Bound states of a network with six attractive vertices and one lead

The wires are AC, CG, DF, DG, EH of length 1; AB, AD, BE of length 2. A half-infinite lead starts at C. A continuous ψ has the energy ∫ψ′² + Σαψ(vertex)², with α = −2 at B, D and E; α = −1 at C, F and G; α = 0 at A and H. Count the levels λ = −κ² below the continuum, and bound them.

Bounds on λ and κ are rounded outwards (lower ones down, upper ones up), and for the supersolution κ coth κℓ is rounded down and κ/sinh κℓ up. Percentages and factors come from the printed bounds, and are rounded up.

For given vertex values, named after the vertices, the least energy is approached with ψ linear on the wires and nearly constant on the leads:

2A² − B² + C² + D²/2 − E²/2 + G² + H² − AB − 2AC − AD − BE − 2CG − 2DF − 2DG − 2EH
= (H − E)² − (3/2)(E + B/3)² − (5/6)(B + 3A/5)² + (23/10)(A − 10C/23 − 5D/23)² + (13/23)(C − 5D/13 − 23G/13)² − (10/13)(G + 9D/5)² + (14/5)(D − 5F/14)² − (5/14)F².

With four negative squares, there are exactly four negative levels.

Cutting every wire at its midpoint lowers all levels, and forcing ψ = 0 at a vertex's neighbours raises the lowest. Either way, each attractive vertex is left at the centre of a star, whose κ solves one equation.

vertex | cut star | pinned star
B | κ[2 tanh(κ)] = 2, κ ≤ 1.2 | κ[2 coth(2κ)] = 2, κ ≥ 0.957
C | κ[1 + 2 tanh(κ/2)] = 1, κ ≤ 0.624 | unbound: Σ1/ℓ = 2 ≥ 1
D | κ[2 tanh(κ/2) + tanh(κ)] = 2, κ ≤ 1.107 | unbound: Σ1/ℓ = 5/2 ≥ 2
E | κ[tanh(κ/2) + tanh(κ)] = 2, κ ≤ 1.362 | κ[coth(κ) + coth(2κ)] = 2, κ ≥ 0.742
F | κ[tanh(κ/2)] = 1, κ ≤ 1.544 | unbound: Σ1/ℓ = 1 ≥ 1
G | κ[2 tanh(κ/2)] = 1, κ ≤ 1.044 | unbound: Σ1/ℓ = 2 ≥ 1

So −2.39 ≤ λ₁ ≤ −0.915.

For given vertex values, the least energy plus κ²∫ψ² is a quadratic form. Its matrix Q has the diagonal α + κ×(leads) + Σκ coth κℓ and the off-diagonals −κ/sinh κℓ. At κ = 1.17, (κ coth κℓ, κ/sinh κℓ) is (1.419, 0.804) for ℓ = 1; (1.191, 0.228) for ℓ = 2. Rounded down and applied to (5, 34, 6, 26, 51, 50, 14, 29), Q gives

A: 3.801×5 − 0.228×(34 + 26) − 0.804×6 = 0.501
B: 0.382×34 − 0.228×(5 + 51) = 0.22
C: 3.008×6 − 0.804×(5 + 14) = 2.772
D: 2.029×26 − 0.228×5 − 0.804×(50 + 14) = 0.158
E: 0.610×51 − 0.228×34 − 0.804×29 = 0.042
F: 0.419×50 − 0.804×26 = 0.046
G: 1.838×14 − 0.804×(6 + 26) = 0.004
H: 1.419×29 − 0.804×51 = 0.147

Such a positive vector with no negative row (a supersolution) makes Q positive semidefinite, so λ₁ ≥ −1.3689. In general Q has one negative pivot for each level below −κ². Take the pivots from A to H.

At κ = 1.167 they are 3.80, 0.365, 2.82, 2.01, 0.463, 0.095, 0.142, 0.0063, and at 1.166 the negative one is H's −0.0068, so −1.3619 ≤ λ₁ ≤ −1.3595.
At κ = 1.16 they are 3.78, 0.351, 2.81, 1.99, 0.444, 0.086, −0.025, 0.055, and at 1.159 the negative ones are G's −0.051 and H's −0.0084, so −1.3456 ≤ λ₂ ≤ −1.3432.
At κ = 0.858 they are 3.06, −0.203, 2.11, 1.35, 0.639, −0.350, 1.51, 0.0087, and at 0.857 the negative ones are B's −0.20, F's −0.35 and H's −0.0013, so −0.7362 ≤ λ₃ ≤ −0.7344.
At κ = 0.263 they are 2.11, −1.02, 0.896, 0.450, −0.232, −2.03, 0.048, 0.044, and at 0.262 the negative ones are B's −1.0, E's −0.23, F's −2.0 and H's −0.27, so −0.06917 ≤ λ₄ ≤ −0.06864.

Against those upper bounds, κ² of the deepest cut stars overstates the binding energies by at most 76%, 39%, 97% and a factor of 18, and the supersolution, with κ set just above the numerical ground state's, overstates the first by at most 0.70%.

With R the inverse of the zero-energy form's matrix, changing one α by −1/Rᵥᵥ makes that form singular, and a level passes through zero.

vertex | α | Rᵥᵥ | the count becomes
A | 0 | 0 | 4 for every α
B | −2 | −6/5 | 3 for α ≥ −7/6 ≈ −1.17
C | −1 | −23/10 | 3 for α ≥ −13/23 ≈ −0.565
D | −2 | 0 | 4 for every α
E | −2 | −4/5 | 3 for α ≥ −3/4
F | −1 | −14/5 | 3 for α ≥ −9/14 ≈ −0.643
G | −1 | −13/10 | 3 for α ≥ −3/13 ≈ −0.231
H | 0 | 1/5 | 5 for α < −5